Relaxation rate of a birth–death process with cooperatively repressed production

A count n = 0, 1, 2, … rises by one at rate b(n) = 0.5n + 100/(n² + 9) (division + cooperatively repressed production) and falls by one at rate d(n) = 2n + 0.2n(n − 1) (decay + pairwise competition). Bound the generator's gap Δ, with no cut-off on n.

Bounds are rounded outwards (lower ones down, upper ones up), and the constant B in Hardy's inequality is rounded up. Percentages come from the printed bounds.

For any observable f, the differences f(n+1) − f(n) decay under a tridiagonal matrix whose row n is −d(n), a(n) = b(n) + d(n+1), −b(n+1). Constants drop out, so its lowest level is Δ. A positive trial vector with successive ratios v(n) gives Chen's Barta-type bound Δ ≥ inf κ(n), κ = a(n) − d(n)/v(n−1) − b(n+1)v(n).
With v = 1, κ = (4n⁵ + 23n⁴ + 106n³ + 357n² + 2630n + 2350)/[10(n² + 9)(n² + 2n + 10)], and runs 47/18, 4.21, 4.44, 383/90, 4.16, 4.22, …. Its least value is at n = 0, so Δ ≥ 47/18.

From π(n+1)/π(n) = b(n)/d(n+1), the equilibrium π runs 0.019, 0.105, 0.249, 0.301, 0.204, 0.088, 0.026, 0.0062, …, with median 3. Hardy's inequality gives Δ ≥ 1/(4B), where B is the largest product of a tail's probability and the resistance Σ1/(πb) between it and the median. From the unrounded π, the largest on each side are 0.373 × 0.461 for n ≤ 2 and 0.122 × 1.29 for n ≥ 5. So Δ ≥ 1/(4 × 0.172) ≥ 1.45.

To force κ ≥ x, take p(n) = b(n+1)v(n) from the pivots p(n) = a(n) − x − b(n)d(n)/p(n−1):
n | b | d | a | p at x = 4.2, rounded down | at 4.3, up
0 | 100/9 | 0 | 118/9 | 8.91 | 8.82
1 | 10.5 | 2 | 14.9 | 8.34 | 8.22
2 | 113/13 | 4.4 | 1033/65 | 7.1 | 6.94
3 | 127/18 | 7.2 | 1571/90 | 6.1 | 5.84
4 | 6 | 10.4 | 20 | 5.57 | 5.02
5 | 185/34 | 14 | 797/34 | – | 3.97
6 | 47/9 | 18 | 1243/45 | – | −0.355
As p(4) ≥ b(5), continue with v = 1. Then κ(5 + j) − 4.2 ≥ (4j⁵ + 81j⁴ + 642j³ + 2039j² + 2114j + 290)/[10(j² + 10j + 34)(j² + 12j + 45)] ≥ 0, so Δ ≥ 4.2. The pivot −0.355 shows that a finite block has a level at or below 4.3, so Δ ≤ 4.3.

The same two tests, with x optimized:
pivots kept | tail v | Δ ≥ | Δ ≤ | width over the best upper bound | seconds
2 | 1 | 3.92 | 9.34 | 128% | 0.2
3 | 1 | 4.158 | 7.08 | 69% | 0.2
5 | 1 | 4.218 | 4.84 | 15% | 0.2
7 | 1 | 4.2284 | 4.295 | 1.6% | 0.2
9 | 1 | 4.23072 | 4.2340 | 0.078% | 0.2
10 | 1 | 4.23085 | 4.23142 | 0.013% | 0.2
12 | 1 | 4.23088 | 4.23090 | <0.001% | 0.2

So 4.23088 ≤ Δ ≤ 4.23090, a width of under 0.001% of the upper bound. Hardy reaches 34% of that bound, and v = 1 reaches 62%. The test function n has ⟨b⟩/Var n ≈ 7.48/1.77, about 1.00 times that bound (uncertified).